Ground-state conditions that use the Hamiltonian: the out-of-plane π electrons of the molecule C=C(Cl)N=C=O with its N–C5 bond stretched to 1.65 Å

The molecule C₃H₂ClNO (SMILES C=C(Cl)N=C=O, with its heavy atoms numbered from the left), with its N–C5 bond stretched from 1.20 to 1.65 Å. Bond lengths in Å: C1–C2 1.32; C5–O 1.15. We keep 8 electrons in 6 atom-centred combinations of RHF/6-31G* orbitals, and freeze the other 44. They are 1 = p(C1), 2 = p(C2), 3 = p(Cl), 4 = p(N), 5 = p(C5), 6 = p(O).

H = Σ h_pq E_pq + ½ Σ (pq|rs)(E_pq E_rs − δ_qr E_ps), where E_pq = a_p†a_q + b_p†b_q, and a and b annihilate up and down electrons. Our bounds are for this finite model, defined by these rounded integrals, with h_pq = h_qp, (pq|rs) = (qp|rs) = (rs|pq) and all others zero. Repulsion integrals under 2 were replaced by their mean field. All energies are in millihartree.
h11 = −1731, h22 = −2222, h33 = −2060, h44 = −2335, h55 = −2022, h66 = −2150, h12 = −137, h13 = 5, h14 = 4, h15 = −2, h16 = 2, h23 = −79, h24 = −127, h25 = 10, h26 = −4, h34 = 5, h35 = −3, h36 = 1, h45 = −59, h46 = 9, h56 = −174
(11|11) = 600, (11|22) = 340, (11|33) = 186, (11|44) = 212, (11|55) = 130, (11|66) = 103, (22|22) = 649, (22|33) = 273, (22|44) = 337, (22|55) = 177, (22|66) = 130, (33|33) = 533, (33|44) = 191, (33|55) = 146, (33|66) = 115, (44|44) = 695, (44|55) = 297, (44|66) = 189, (55|55) = 644, (55|66) = 391, (66|66) = 834
(12|12) = 6, (23|23) = 3, (24|24) = 5, (45|45) = 4, (56|56) = 7
(11|12) = −7, (11|13) = 3, (11|14) = 7, (11|15) = 2, (11|16) = −2, (11|23) = −3, (11|24) = −6, (11|25) = −2, (11|56) = −2, (22|12) = −10, (22|23) = −6, (22|24) = −7, (22|46) = 2, (22|56) = −3, (33|12) = −2, (33|13) = 2, (33|24) = −2, (44|12) = −6, (44|14) = 9, (44|15) = −2, (44|23) = −2, (44|24) = −2, (44|34) = 2, (44|45) = −7, (44|46) = 10, (44|56) = −8, (55|12) = −2, (55|15) = 5, (55|25) = 2, (55|45) = −14, (55|46) = −3, (55|56) = 2, (66|15) = 4, (66|16) = −4, (66|45) = −13, (66|46) = 8, (66|56) = −6

We want to raise a lower bound on the energy E of the lowest singlet by using that it is an eigenstate, and not just any state. The variational 2-RDM (two-electron reduced density matrix) lower bound, or bootstrap, is a semidefinite program. Its unknowns are the one- and two-body moments (expectation values), and it minimizes ⟨H⟩ under conditions that the true state meets. The moments that it finds, the minimizer, need not be those of any state. They can be taken real, and averaged over spin rotations. They obey the sum rules ⟨N⟩ = 8, ⟨E_pq N⟩ = 8⟨E_pq⟩ and ⟨S²⟩ = 0, with ⟨b_p†a_q S₊⟩ = 0 since S₊ = Σ a_p†b_p annihilates a singlet. The usual conditions are ⟨O†O⟩ ≥ 0 for every O that removes two electrons (the P condition), adds two (Q) or moves one (G), and each splits into a singlet and a triplet block by the spin of O. We first tried the removal, attachment and spin-flip conditions below on top of P, Q and G, with thresholds just under the exact ones, but together they closed under 1% of the gap. So, to give them more to do, we start with P and G alone. At each step we try further conditions, going on to larger ones, up to a limit, if none gains much. We shortlist them by their results, and from that list keep the cheapest that gains at least half as much as the best.

For orbital 1, say, α1 = a1†a1, β1 = b1†b1, α1′ = 1 − α1, n1 = E11, m1 = 2 − n1, q1 = n1 − 1, S1 is its spin, and z1 and s1 project on zero and single occupation. A configuration lists the number of electrons in each orbital. The upper bound comes from a trial state, here the lowest singlet eigenvector, at −10848.023. Its main configurations, with their weights rounded down, are 112211 21.7%, 112202 21.0%, 112112 9.0%, 202211 6.5%, 202202 5.9%, 022202 3.6%. Numbers are computed in floating point unless they are called proved. Proved bounds are rounded outwards. Unproved energies and gains can be off by 1 in their last digit, as we round them so that they add up. Working uses the printed numbers, an expectation value given without working uses the unrounded moments, and a 0 may be a small number rounded.

If O takes the state into sectors whose energies are all at least E + Δ, then ⟨O†[H, O]⟩ ≥ Δ⟨O†O⟩. With O a combination of single annihilators (removal) or creators (attachment), this is a matrix condition on the two-body moments, as in the extended Koopmans theorem. For spin flips, O is a combination of the a_p†b_q, and we add the same inequality for O†, which cancels the three-body terms.

We need proved thresholds Δ. The trial state proves E ≤ −10848.023, and P, Q and G prove these bounds on the neighbouring sectors, all rounded outwards.
Removing an electron gives a doublet, at least −10547.762. So removal energies are at least −10547.762 − (−10848.023) ≥ 300.
Adding an electron gives a doublet, at least −10712.542. So attachment energies are at least −10712.542 − (−10848.023) ≥ 135.
Flipping a spin gives a triplet, at least −10703.297. So spin-flip energies are at least −10703.297 − (−10848.023) ≥ 144.

Step 1. P and G give −10867.178, which leaves a gap of 19.155. We show a few of the moments, rounded, in units of 10⁻³. We mostly pick ones that differ a lot from the trial state's, or that a test below depends on.
moment | meaning | trial state | minimizer
m3 | holes in p(Cl) | 36 | 47
q1 | excess electrons in p(C1) | 112 | 99
q5 | excess electrons in p(C5) | −284 | −201
z3 | p(Cl) empty | 0 | −4
S2·S4 | spin correlation of p(C2) and p(N) | −59 | −101
E23 | an electron from p(Cl) to p(C2) | 186 | 193
E24 | an electron from p(N) to p(C2) | 374 | 396
Against the trial state, the minimizer changes the terms of H that move no electrons by −38.46. Among the others, it saves most on moving an electron from p(N) to p(C2) (−5.91).

The largest Δ at which each condition holds in the trial state is 341 for removal, 154 for attachment and 184 for spin flips, and in the minimizer 353, 147 and 46. That leaves out the eigenvectors of the right-hand side's matrix with eigenvalues under 0.0001.

At each step we search separately for broken removal, attachment and spin-flip inequalities, and reserve up to two numbered tests for them in this step, and up to one in each later step, even if other kinds of test promise more. To find the other numbered tests, we scan thousands of simple inequalities at the minimizer, and pick a few that it breaks, favouring short ones with a large estimated gain.

(1) This tests the energy of flipping a spin in p(C2) and p(Cl), with O = a2†b3 + a3†b2 + 5 a3†b3. We write out the commutator's largest terms, with the moments as plain numbers, and add the others last.
⟨[O†, [H, O]]⟩ = ⟨−368 + 1843 E23 + 346 s2 − 1748 E23n2 + (1891/3) E13 + 96 E21 − 133.5 m4 + …⟩ = −368 + 1843(0.1929) + 346(0.6598) − 1748(0.1194) + (1891/3)(−0.1621) + 96(0.8109) − 133.5(0.3962) + 98.69 ≈ 28.56
⟨O†O + OO†⟩ = ⟨1 − q2 + 25 m3 − 50 z3 + q2m3 + (4/3) S2·S3 − 10 E23 + 20 E23m3 − 2 E23²⟩ = 0.4035
With Δ = 144, ⟨[O†, [H, O]]⟩ − Δ⟨O†O + OO†⟩ = 28.56 − 144(0.4035) ≈ −29.54, which is impossible. The trial state gives 8.97. Mixing in 29.54/38.51 ≈ 77% of the trial state would repair it, so alone it can close at most that much of the gap.

(2) An odd number of electrons in p(C1), p(C2), p(Cl) and p(N) leaves a net spin. With Y = q1 + q2 − m3 − m4 + 1 and T = S1 + S2 + S3 + S4, Y + 2Tz is odd, so its square is at least 1, and averaging over rotations gives 3Y² + 4T² ≥ 3.
⟨Y²⟩ = ⟨3 + 2 q1 + 2 q2 − m3 − m4 − s1 − s2 + 2 z3 + 2 z4 + 2 q1q2 − 2 q1m3 − 2 q1m4 − 2 q2m3 − 2 q2m4 + 2 m3m4⟩ = 3000 + 2(99) + 2(50) − 47 − 396 − 695 − 660 + 2(−4) + 2(−11) + 2(−238) − 2(16) − 2(51) − 2(23) − 2(104) + 2(19) = 644
⟨T²⟩ = ⟨¾ s1 + ¾ s2 + ¾ s3 + ¾ s4 + 2 S1·S2 + 2 S1·S3 + 2 S1·S4 + 2 S2·S3 + 2 S2·S4 + 2 S3·S4⟩ = ¾(695) + ¾(660) + ¾(55) + ¾(418) + 2(−410) + 2(−18) + 2(−26) + 2(−14) + 2(−101) + 2(−10) = 213
⟨3Y² + 4T² − 3⟩ = 3(644) + 4(213) − 3000 = −216, which is impossible. The trial state gives 2.

Erdahl's T1 condition is ⟨O†O + OO†⟩ ≥ 0 for any sum O of products of three annihilators. The three-body terms cancel. Braces limit O to some orbitals. Three sets in braces give the orbitals for each of O's three factors. Doublet or quartet limits O to that spin.
A condition's cost is its number of Lagrange multipliers: one for an equation or inequality, and r(r + 1)/2 for each spin block with r rows, which makes 2034 for P, Q and G. Its least eigenvalue is that of its matrix at the current minimizer, in the moments' units, with a row for each distinct product of operators. Its gain is the rise in the bound when we add it and solve again.
To search for good orbitals for a type of condition, we estimate the gains of many choices, solve with up to three of the most promising, and list the best. Other candidates may just take the orbitals of a numbered test. In all we solve with 13 conditions, and list 9.
condition | cost | least eigenvalue | gain
(2) alone | 1 | – | 3.354
(1) alone | 1 | – | 0.199
quartet T1 on {1,2,3,4} | 10 | −7.1 | 0.817
removal energies ≥ 300 | 21 | – | 0.000
attachment energies ≥ 135 | 21 | – | 0.000
T1 on {6}{4,5}{1,4,5,6} | 61 | −13 | 3.124
triplet Q | 120 | −12 | 5.433
singlet Q | 231 | −47 | 15.881
spin-flip energies ≥ 144 | 666 | – | 0.594
We keep singlet Q, and the gap falls to 3.274.

Step 2. The unit is now 10⁻⁴.
moment | meaning | trial state | minimizer
q5 | excess electrons in p(C5) | −2839 | −2695
S2·S4 | spin correlation of p(C2) and p(N) | −593 | −695
S4·S5 | spin correlation of p(N) and p(C5) | −992 | −1113
E24 | an electron from p(N) to p(C2) | 3744 | 3839
E65m5 | an electron from p(C5) to p(O), times holes in p(C5) | 5396 | 5258

(3) This tests the amplitude for moving an electron from p(C5) to p(O) with the T1 operators u = a5b5a6, v = a5a6b6 and w = a4b4a6, writing (u,v) for ⟨u†v + vu†⟩.
(u,u) = ⟨α5β5α6 + α5′β5′α6′⟩ = ⟨½ − ½ s5 + ½ q5q6⟩ = 5000 − ½(5529) + ½(−3877) = 297
(v,v) = ⟨α5α6β6 + α5′α6′β6′⟩ = ⟨½ − ½ s6 + ½ q5q6⟩ = 5000 − ½(4526) + ½(−3877) = 798.5
(w,w) = ⟨α4β4α6 + α4′β4′α6′⟩ = ⟨½ − ½ m4 + ½ q6 + z4 − ½ m4q6⟩ = 5000 − ½(3502) + ½(5009) + 90 − ½(1945) = 4871
(u,v) = ⟨b6†b5 − b6†b5α5 − b6†b5α6⟩ = ⟨−½ E65n6 + ½ E65m5⟩ = −½(6295) + ½(5258) = −518.5
(u,w) = ⟨a5†b5†b4a4⟩ = ⟨½ E54²⟩ = ½(423) = 211.5
(v,w) = ⟨−a5†b6†b4a4⟩ = ⟨−½ E54E64⟩ = −½(−287) = 143.5
For O = 13u + 8v − w, (O,O) = 169(297) + 64(798.5) + 4871 + 208(−518.5) − 26(211.5) − 16(143.5) = −9475, which is impossible. The trial state gives 1638.

(4) X = q5 + q6, the electrons in p(C5) and p(O) less 2, takes integer values, so X² ≥ X.
⟨X⟩ = ⟨q5 + q6⟩ = −2695 + 5009 = 2314
⟨X²⟩ = ⟨2 − s5 − s6 + 2 q5q6⟩ = 20000 − 5529 − 4526 + 2(−3877) = 2191
⟨½X(X − 1)⟩ = ½(2191) − ½(2314) = −61.5, which is impossible. The trial state gives 29.9. So alone it can close at most 61.5/91.4 ≈ 67% of the gap.

The stability condition is ⟨[O†, [H, O]]⟩ ≥ 0 for every combination O of the E_pq, which keeps N and S and so can't lower the energy.
We solve with 13 conditions, and list 10.
condition | cost | least eigenvalue | gain
(4) alone | 1 | – | 0.478
T1 on {5}{4,6}{5,6} | 16 | −44 | 0.901
attachment energies ≥ 135 | 21 | – | 0.000
removal energies ≥ 300 | 21 | – | 0.000
T1 on {6}{4,5}{4,5,6} | 22 | −44 | 0.931
T1 on {4,5,6} | 37 | −45 | 1.001
quartet T1 on {1,2,3,4,5} | 55 | −22 | 0.546
triplet Q | 120 | −32 | 1.162
spin-flip energies ≥ 144 | 666 | – | 0.102
stability condition | 666 | – | 0.000
We keep T1 on {5}{4,6}{5,6}, and the gap falls to 2.373.

Step 3.
moment | meaning | trial state | minimizer
q5 | excess electrons in p(C5) | −2839 | −2756
q6 | excess electrons in p(O) | 4982 | 4995
S1·S6 | spin correlation of p(C1) and p(O) | −128 | −180
S2·S4 | spin correlation of p(C2) and p(N) | −593 | −675
E24 | an electron from p(N) to p(C2) | 3744 | 3800

(5) This tests the amplitude for moving two electrons from p(C2) and p(Cl) to p(C5) and p(O) with the Q operators u = b5†b6† and v = b2†b3†.
⟨u†u⟩ = ⟨β5′β6′⟩ = ⟨¼ − ¼ q5 − ¼ q6 + ¼ q5q6 + ⅓ S5·S6⟩ = 2500 − ¼(−2756) − ¼(4995) + ¼(−3876) + ⅓(−2942) ≈ −9.4, which is already impossible
⟨v†v⟩ = ⟨β2′β3′⟩ = ⟨¼ m3 − ¼ q2m3 + ⅓ S2·S3⟩ = ¼(366) − ¼(221) + ⅓(−108) = 0.25
⟨u†v⟩ = ⟨b5†b6†b3b2⟩ = ⟨⅙ E52E63 − ⅙ E62E53⟩ = ⅙(−28) − ⅙(−32) ≈ 0.7
For O = 11u − v, ⟨O†O⟩ = 121(−9.4) + 0.25 − 22(0.7) ≈ −1153, which is impossible. The trial state gives 105.

We solve with 10 conditions, and list 7.
condition | cost | least eigenvalue | gain
(5) alone | 1 | – | 0.124
removal energies ≥ 300 | 21 | – | 0.000
attachment energies ≥ 135 | 21 | – | 0.000
T1 on {4,5,6} | 37 | −5.9 | 0.100
quartet T1 on {1,2,3,4,5} | 55 | −11 | 0.183
triplet Q | 120 | −22 | 0.652
spin-flip energies ≥ 144 | 666 | – | 0.000
The last addition has cut the gain of T1 on {4,5,6} from 1.001 to 0.100. We keep triplet Q, and the gap falls to 1.721.

Step 4.
moment | meaning | trial state | minimizer
S1·S6 | spin correlation of p(C1) and p(O) | −128 | −182
S2·S5 | spin correlation of p(C2) and p(C5) | 81 | 47
S2·S6 | spin correlation of p(C2) and p(O) | 51 | 90
E24 | an electron from p(N) to p(C2) | 3744 | 3781
E54 | an electron from p(N) to p(C5) | 4738 | 4770
Against the trial state, the minimizer changes the terms of H that move no electrons by −2.41. Among the others, it saves most on moving an electron from p(N) to p(C2) (−1.04), then an electron from p(N) to p(C5) (−0.58).

T2 is like T1, but for products of a creator followed by two annihilators. T2′ extends T2 by letting each of its two squares add its own single annihilators, on any of the same orbitals, to O. We can ask that a few orbitals have a positive reduced density matrix, with only the electron numbers and spins that the other orbitals can complete. Its higher moments are new unknowns, shared with any other condition on those orbitals. A density matrix has a row for each allowed state. Higher moments are chosen to make the least eigenvalue as large as possible, even where kept conditions share them.
We solve with 26 conditions, and list 12.
condition | cost | least eigenvalue | gain
attachment energies ≥ 135 | 21 | – | 0.000
removal energies ≥ 300 | 21 | – | 0.000
quartet T1 on {1,2,3,4,5} | 55 | 0.77 | 0.000
T2′ on {1,2} | 81 | 28 | 0.000
T1 on {4,5}{5,6}{2,5,6} | 101 | −13 | 0.183
quartet T1 | 210 | 0.21 | 0.000
T1 on {1,2,3,4} | 220 | −15 | 0.316
T2 on {1,2,4,5}†{1}{1,2,5} | 246 | −12 | 0.043
density matrices of {1,2,4}, {2,4,5} and {4,5,6} | 273 | −1.8 | 0.821
T2 on {4,5}†{1,2}{1,2,3,4,5} | 633 | −10 | 0.115
T1 on {2,4,6}{1,2,5,6}{1,2,5,6} | 650 | −38 | 0.754
spin-flip energies ≥ 144 | 666 | – | 0.000
We keep the density matrices of {1,2,4}, {2,4,5} and {4,5,6}, and the gap falls to 0.900.

Step 5.
moment | meaning | trial state | minimizer
S1·S6 | spin correlation of p(C1) and p(O) | −128 | −172
S2·S5 | spin correlation of p(C2) and p(C5) | 81 | 54
S2·S6 | spin correlation of p(C2) and p(O) | 51 | 87
E24 | an electron from p(N) to p(C2) | 3744 | 3770
E54 | an electron from p(N) to p(C5) | 4738 | 4762

We solve with 18 conditions, and list 9.
condition | cost | least eigenvalue | gain
removal energies ≥ 300 | 21 | – | 0.000
attachment energies ≥ 135 | 21 | – | 0.000
quartet T1 on {1,2,3,4,5} | 55 | 0.69 | 0.000
T1 on {4,5}{1,2,4,6}{1,2,5,6} | 573 | −15 | 0.223
T2′ on {1,4,5} | 606 | −3.2 | 0.012
spin-flip energies ≥ 144 | 666 | – | 0.000
T1 on {2,4,5}{1,2,5,6}{1,4,5,6} | 796 | −20 | 0.361
T1 on {1,2,4,5,6} | 875 | −20 | 0.394
T2′ on {1,4,5}†{1,2,4}{1,2,5} | 1446 | −18 | 0.167
We keep T1 on {4,5}{1,2,4,6}{1,2,5,6}, and the gap falls to 0.677.

How much does the threshold matter? The least spin-flip energy, from the sectors' lowest eigenvalues, is 183.0. We impose the spin-flip condition with several thresholds, valid or not.
Δ | bound at the start | with our other additions
94 | −10866.984 | −10848.700
144 | −10866.584 | −10848.700
188 | −10862.901 | −10848.626
213 | over 100 above the trial state | over 100 above the trial state
283 | over 100 above the trial state | over 100 above the trial state
From Δ = 213 on, a result lies above the trial state's −10848.023. So a threshold that is only guessed can give a false bound.

Our five additions cost 1213. Leaving out each addition in turn would lose 0.249, 0.000, 0.264, 0.420 and 0.223. So T1 on {5}{4,6}{5,6} could now be dropped. For comparison, P, Q and G leave 2.112 alone, or 0.010 with all of T2′.

For the conditions that we kept, the Lagrange multipliers write H as a constant plus terms with nonnegative expectation values (a sum-of-squares certificate, too long to print). Rounding them and the trial state, checking in exact arithmetic and rounding the result outwards proves −10848.701 ≤ E ≤ −10848.023.
Evaluating the certificate in the trial state shows where the remaining gap is, rounded so as to add up: 0.026 in P, 0.308 in G, 0.053 in singlet Q, 0.053 in triplet Q, 0.128 in the density matrices of {1,2,4}, {2,4,5} and {4,5,6} and 0.109 in T1 on {4,5}{1,2,4,6}{1,2,5,6}. The other condition has under 0.001.